Bounds on the spin states of a triangle of two-orbital ions with five electrons

The cluster has six orbitals and five electrons, with model parameters in eV:
- ions A, B and C: orbitals a and b at ε = 0, with b raised by 0.5; U = 2, J = 0.3
Each atom has Σ εᵢnᵢ + U Σ nᵢ↑nᵢ↓, plus Kanamori's (U − 5J/2)nᵢnⱼ − 2J Sᵢ·Sⱼ + J(c†ᵢ↑c†ᵢ↓cⱼ↓cⱼ↑ + h.c.) for each pair of its orbitals. The hopping −t Σσ (c†ᵢσ cⱼσ + h.c.) has t = 0.4 for A(a)–B(a), B(a)–C(a) and A(a)–C(a); t = 0.2 for A(b)–B(b), B(b)–C(b) and A(b)–C(b).

E(S) is this finite model's lowest energy with total spin S, measured from 3.2 eV, the rounded minimum without hopping. Which spin is lowest, and how much of the Hilbert space does a proof need?

Bounds are rounded outwards (lower ones down, upper ones up, after a tiny safety margin that can shift even round values). Unless stated otherwise, differences and percentages come from the printed numbers.

Write n(s) for an atom with n electrons and spin s. The atomic multiplets used below are
- A, B and C: 0(0) at 0; 1(1/2) at 0 and 0.5; 2(1) at 1.6; 2(0) at 1.917, 2.2 and 3.083; 3(1/2) at 5 and 5.5; 4(0) at 10

Sort the states of spin S into classes by the multiplet on each atom, merging classes that differ by a symmetry of the bond pattern. If a state's parts have lengths xₖ, then ⟨H⟩ ≥ Σ fₖxₖ² − 2Σ τₖₗxₖxₗ, where fₖ is class k's atomic energy and τₖₗ, for l < k, is the norm of the hopping between two classes. So this comparison matrix's lowest eigenvalue bounds E(S) from below. H also conserves the parity of the electron count in each of {A(a), B(a), C(a)} and {A(b), B(b), C(b)}, so each parity sector can have its own matrix, and E(S) is at least the least of their bounds. Numerically a lowest state lies in (odd, even) for S = 1/2, 3/2 and 5/2. There the matrix has 18 classes for S = 1/2, eight classes for S = 3/2 and one class for S = 5/2. Hopping within a class lowers f by the amount shown.

class | A B C | f | τ to earlier rows, S = 1/2 | τ to earlier rows, S = 3/2 | τ to earlier rows, S = 5/2 | x² at the bound, S = 1/2 | true weight
1 | 2(1) 2(1) 1(1/2) | 0 | 0.300 within | 0.300 within | 0.200 within | 0.365 | 0.677
2 | 2(1) 2(0) 1(1/2) | 0.6 | 0.200 to 1, 0.173 within | 0.224 to 1, 0.300 within | no such state | 0.153 | 0.037
3 | 2(0) 2(0) 1(1/2) | 0.634 | 0.371 within | no such state | no such state | 0.008 | 0.007
4 | 2(1) 2(0) 1(1/2) | 0.817 | 0.545 to 1, 0.273 to 2, 0.0925 to 3, 0.207 within | 0.610 to 1, 0.273 to 2, 0.414 within | no such state | 0.154 | 0.140
5 | 2(0) 2(0) 1(1/2) | 1.2 | 0.245 to 2, 0.100 within | no such state | no such state | 0.026 | 0.009
6 | 2(0) 2(0) 1(1/2) | 1.417 | 0.472 to 2, 0.0534 to 3, 0.346 to 4, 0.385 to 5, 0.214 within | no such state | no such state | 0.059 | 0.005
7 | 2(0) 2(0) 1(1/2) | 1.8 | 0.146 to 3, 0.236 to 4, 0.136 to 6, 0.400 within | no such state | no such state | 0.019 | 0.011
8 | 2(1) 2(0) 1(1/2) | 1.983 | 0.151 to 1, 0.0755 to 2, 0.0515 to 4, 0.0654 to 7, 0.334 within | 0.169 to 1, 0.0755 to 2, 0.0515 to 4, 0.586 within | no such state | 0.008 | 0.003
9 | 3(1/2) 1(1/2) 1(1/2) | 5 + 0.5 − 3.2 = 2.3 | 0.693 to 1, 0.566 to 2, 0.103 to 3, 0.578 to 4, 0.400 to 5, 0.578 to 6, 0.283 to 7, 0.160 to 8 | 0.566 to 1, 0.566 to 2, 0.578 to 4, 0.160 to 8 | no such state | 0.123 | 0.059
10 | 3(1/2) 1(1/2) 1(1/2) | 5.5 − 3.2 = 2.3 | 0.450 to 1, 0.316 to 2, 0.230 to 3, 0.224 to 5, 0.693 to 7 | 0.400 to 1, 0.400 to 2 | no such state | 0.029 | 0.029
11 | 2(0) 2(0) 1(1/2) | 2.583 | 0.131 to 2, 0.107 to 5, 0.0515 to 6, 0.0377 to 7, 0.346 to 8, 0.160 to 9, 0.386 within | no such state | no such state | 0.004 | 0.00008
12 | 2(0) 2(0) 1(1/2) | 2.966 | 0.146 to 7, 0.334 to 8, 0.103 to 9, 0.230 to 10, 0.193 to 11, 0.0285 within | no such state | no such state | 0.001 | 0.0006
13 | 3(1/2) 1(1/2) 1(1/2) | 3.3 | 0.180 to 4, 0.196 to 6, 0.651 to 8, 0.708 to 11 | 0.227 to 4, 0.818 to 8 | no such state | 0.002 | 0.00006
14 | 3(1/2) 2(1) 0(0) | 3.4 | 0.566 to 1, 0.283 to 2, 0.193 to 4, 0.0534 to 8, 0.600 to 9, 0.200 within | 0.632 to 1, 0.283 to 2, 0.193 to 4, 0.0534 to 8, 0.600 to 9, 0.400 within | no such state | 0.030 | 0.017
15 | 3(1/2) 2(0) 0(0) | 4 | 0.490 to 2, 0.400 to 5, 0.193 to 6, 0.600 to 9, 0.0534 to 11, 0.346 to 14, 0.200 within | no such state | no such state | 0.012 | 0.002
16 | 3(1/2) 2(0) 0(0) | 4.217 | 0.151 to 3, 0.245 to 4, 0.141 to 6, 0.385 to 7, 0.771 to 10, 0.107 to 13, 0.236 to 14, 0.136 to 15, 0.0285 within | no such state | no such state | 0.005 | 0.002
17 | 3(1/2) 2(0) 0(0) | 5.383 | 0.107 to 7, 0.245 to 8, 0.214 to 10, 0.141 to 11, 0.545 to 12, 0.385 to 13, 0.0654 to 14, 0.0377 to 15, 0.103 to 16, 0.371 within | no such state | no such state | 0.0005 | 0.00009
18 | 4(0) 1(1/2) 0(0) | 6.8 | 0.283 to 9, 0.693 to 10, 0.245 to 14, 0.141 to 15, 0.385 to 16, 0.107 to 17, 0.400 within | no such state | no such state | 0.001 | 0.0008

With their entries unrounded, the matrices' lowest eigenvalues are at least −1.496, −1.265 and −0.201. Next, keep all states below a cut in f. Alone they give an upper bound. Keeping their coupling to the rest, whose own block is replaced by floors from its comparison matrix, gives a lower bound. For S = 1/2 the cuts keep 39, 141 and 198 of 210 states. The last row is a verified diagonalization, and the others took 0.4 s in all.

method | E(1/2) | E(3/2) | E(5/2)
classes by charge alone | ≥ −1.360 | ≥ −1.095 | ≥ −0.201
classes by multiplet | ≥ −1.496 | ≥ −1.265 | ≥ −0.201
classes by multiplet and parity | ≥ −1.496 | ≥ −1.265 | ≥ −0.201
cut at 1 eV | [−1.408, −0.515] | [−0.706, −0.409] | [−0.201, −0.199]
cut at 3 eV | [−0.899, −0.808] | [−0.654, −0.646] | [−0.201, −0.199]
cut at 6 eV | [−0.895, −0.888] | [−0.653, −0.652] | [−0.201, −0.199]
all states | [−0.8941, −0.8940] | [−0.6524, −0.6523] | [−0.2001, −0.1999]

For S = 1/2 the multiplet bound in the sector shown misses the last row's upper end by 0.602 eV, or 67% of |E(1/2)|, which measures the gain from hopping. Making the true state's couplings between classes all negative accounts for 8% of the unrounded slack; that part is interference around loops of classes. Finer classes needn't help: for S = 1/2 and 3/2, splitting the charge classes by multiplet lowers the bound. The ground state is a doublet, and the quartet is 241.6 to 241.8 meV higher. Given its upper bound, the rows down to the cut at 1 eV already exclude the other spins shown.

With every hopping scaled, the bound by multiplet and parity and a numerical eigenvector give these brackets.

factor | E(1/2) | E(3/2) | E(5/2) | width/|E(1/2)|
0.25 | [−0.138, −0.115] | [−0.141, −0.096] | [−0.05001, −0.04999] | 20%
0.5 | [−0.444, −0.311] | [−0.425, −0.236] | [−0.10001, −0.09999] | 43%
1.5 | [−2.787, −1.643] | [−2.249, −1.213] | [−0.30001, −0.29999] | 70%
2 | [−4.157, −2.482] | [−3.289, −1.936] | [−0.40001, −0.39999] | 67%